Which of these steps are valid? Checking proposed lower bounds for the ²D energy of In⁴²⁺

In In⁴²⁺, N = 7 electrons move around a fixed nucleus of charge Z = 49. In atomic units their nonrelativistic Hamiltonian is H = Σ h_i + Σ 1/r_ij, with h = −½∇² − Z/r and the second sum over the 21 pairs. We bound E, the lowest energy with total spin S = 1/2, orbital angular momentum L = 2 and even parity, in the continuum and not just in a basis set. H conserves those and the z components of S and L, so we fix them all. States and levels of H always mean those of this sector. Working is shown rounded, but the final bounds have been verified in interval arithmetic from the exact integrals. Bounds on E are rounded outwards, and other bounds may be too. Some working uses unrounded values, so its last digits may not match, and a number printed as zero may only be small.

Shells and pairs
The levels of h are −Z²/2n², which is −1200.5 for the K shell (1s) and −300.125 for the L shell (2s and 2p). Call everything orthogonal to them external, or X. There h ≥ −Z²/18 = −133.4. The lowest occupation of the shells is K²L⁵, with a one-electron energy of −(13/8)Z² = −3901.625. Its only ²D term comes from the configuration 1s² 2s 2p⁴. Call it Φ. Here are the hydrogenic pair states, with the mean number of pairs that Φ has in each.
pair | number | ⟨r₁₂⟩ | ⟨1/r₁₂⟩
1s² ¹S | 1 | 0.04464 | 30.62
1s2s ¹S | 1/2 | 0.1259 | 11.36
1s2s ³S | 3/2 | 0.1278 | 9.209
1s2p ¹P° | 2 | 0.1043 | 12.73
1s2p ³P° | 6 | 0.1098 | 11.06
2s² ¹S | 0 | 0.1728 | 7.369
2s2p ¹P° | 1 | 0.1373 | 9.379
2s2p ³P° | 3 | 0.1818 | 6.508
2p² ¹S | 1/3 | 0.1394 | 10.62
2p² ³P | 3 | 0.1473 | 8.039
2p² ¹D | 8/3 | 0.1442 | 9.073
The pairs 2s² ¹S and 2p² ¹S have the same symmetry. The element between them is 0.03852 for r₁₂.

The upper bound
Summed over the pairs, the repulsion is 30.62 + (1/2)·11.36 + (3/2)·9.209 + 2·12.73 + 6·11.06 + 9.379 + 3·6.508 + (1/3)·10.62 + 3·8.039 + (8/3)·9.073 = 222.7, so the hydrogenic state has the energy −3678.9. With Z − q in place of Z in its orbitals, it has −(13/8)(Z² − q²) + 4.545(Z − q). That is least at q = 1.40, and gives E ≤ −3682.1. Hydrogenic orbitals with the separate charges 48.6 for 1s, 47.2 for 2s and 46 for 2p, made orthogonal in order of n, give E ≤ −3684.2.

A valid lower bound to start from
Bazley's inequality says that 1/r₁₂ ≥ Π(Π r₁₂ Π)⁻¹Π for any projector Π on pair states. For each pair we may choose Π according to where the other electrons are, since that commutes with everything that acts on the pair. Take Π to project on the KK, KL or LL pair states, whichever makes the number of K electrons 2. The resulting Hamiltonian conserves the occupation of the shells. With two K electrons, each pair within the K and L shells keeps a repulsion of 1/⟨r₁₂⟩. The exception is 2s² ¹S with 2p² ¹S, whose 2 × 2 matrix has to be inverted. That gives them 6.169 and 7.643, with −1.704 between them. All other pairs keep nothing.

Φ keeps a repulsion of 22.40 + (1/2)·7.941 + (3/2)·7.826 + 2·9.592 + 6·9.105 + 7.285 + 3·5.502 + (1/3)·7.643 + 3·6.788 + (8/3)·6.937 = 177.1, which gives an energy of −3724.5. Each other occupation that occurs in the sector has a floor under its energy.
occupation | one-electron energy ≥ | lowest term | repulsion kept | floor
K²L⁴X | −3734.9 | 1s² 2s² 2p² with 1s² 2p⁴ ³P | 127.4 | −3607.5
K²L³X² | −3568.2 | 1s² 2s² 2p with 1s² 2p³ ²P° | 90.1 | −3478.0
Of the remaining occupations that symmetry doesn't rule out, K²L²X³ has the lowest floor, −3341.8.
So −3724.6 ≤ E ≤ −3684.2. Here, as exercises, are some proposals for other steps that a proof might take. We set them knowing the answers, and any of them may be wrong on purpose. An operator inequality has to hold in every state, so one test function can refute it, but only an argument can confirm it.

Proposal 1
Carry our bound over to the same term of Rh³⁸⁺ by scaling, which gives −3724.6·(45/49)² = −3141.4.
Check: With lengths in units of 1/Z, H/Z² is a fixed one-electron operator plus 1/Z times the repulsion. So E/Z² can only fall as Z rises, and a lower bound on it carries over to smaller charges only. A trial state for Rh³⁸⁺, with the charges 44.6 for 1s, 43.2 for 2s and 42 for 2p, made orthogonal in order of n, has the energy −3091.4. So the step is valid, and leaves a window of 49.9.

Proposal 2
For ψ = 1s2p ¹P°, start from Bazley's inequality for a higher power, 1/r₁₂² ≥ |ψ⟩⟨ψ|/⟨r₁₂²⟩, and take the square root of both sides.
Check: The two sides don't commute, but powers between 0 and 1 preserve inequalities between positive operators all the same (Löwner and Heinz). So the step is valid. With ⟨r₁₂²⟩ = 0.0133 it keeps 8.68, against 1/⟨r₁₂⟩ = 9.59.

Proposal 3
Use the screened 2p orbitals of charge 46, with projector p, in place of the hydrogenic ones. For l = 1, bound the one-electron operator by h ≥ −301.00p − 220(1 − p).
Check: In the screened orbital itself ⟨h⟩ = −299.00, so no harm shows there. But h couples it to other orbitals. Its squared overlap with the true 2p is [4·46·49/95²]⁵ = 0.99502. In the true orbital the left side is −300.12, and the right side is −301.00·0.99502 − 220·0.00498 = −300.60. To find a valid coefficient, note that h + 220 has one negative level with l = 1, and that the next level of h is −133.39. So the mean of its inverse in the screened orbital is at most G = −0.99502/80.12 + 0.00498/86.61 = −0.01236. Since that is negative, h + 220 ≥ p/G. Any coefficient of p up to −220 + 1/G = −300.91 is therefore valid, and so is the step.

Proposal 4
Let each K electron screen the others like a point charge of 0.6. That is, for a pair with exactly one electron in the 1s orbital, take the mean of 1/r₁₂ to be at least 0.6 times the other electron's mean of 1/r.
Check: An L electron has ⟨1/r⟩ = Z/4. So the KL pairs of Φ would need a repulsion of at least 73.5, and have (1/2)·11.36 + (3/2)·9.209 + 2·12.73 + 6·11.06 = 111. So it holds in Φ. But it is false as an inequality, since an electron close to the nucleus has any large 1/r, while the potential of the 1s cloud never exceeds 49.

Proposal 5
Turn a pair term into a one-electron term. If there are n L electrons, the number of pairs among them is at least 4n − 9.
Check: There are n(n − 1)/2 pairs. In Φ that is 10, against 11. Completing the square for any real n would need the constant 4.5²/2 = 10.125. But n is a whole number, and 4n − n(n − 1)/2 is then at most 10, which it reaches at n = 4. So the step is false.

Proposal 6
Replace the repulsion by a simpler function, with 1/r₁₂ ≥ 23 exp(−9.3r₁₂).
Check: The function exp(9.3r)/r is least at r = 1/9.3, where it is 9.3e = 25.3. That has to be at least 23, so the step is valid. Summed over the pairs of Φ, the right side has the mean 23·7.31 = 168, against the 177 that Bazley's inequality keeps.

Proposal 7
Suppose that an outer electron feels the screening potential 6/(r + 0.015). Make its levels exactly solvable, with 6/(r + 0.015) ≥ 3.6/r − 0.0054/r².
Check: Multiplied by r²(r + 0.015), this says that 2.40r² − 0.0486r + 0.0000810 ≥ 0. That needs 0.0486 to be at most 2√(2.40·0.0000810) = 0.0279. So the step is false. At r = 0.0101 the two sides are 239 and 303.

Proposal 8
The same floors, taken over all terms, show that the ground-state energy of In⁴³⁺ is at least −3474.2. Sum that over the 7 ways of leaving one electron out, and divide by 6. That gives E ≥ −4053.3.
Check: The sum has each h six times, and each pair's repulsion five times. After dividing, it is H less 1/6 of the repulsion, which is below H. So the step is valid. But the bound would be sharp only if every six electrons included two K electrons, as if the K shell held 7/3.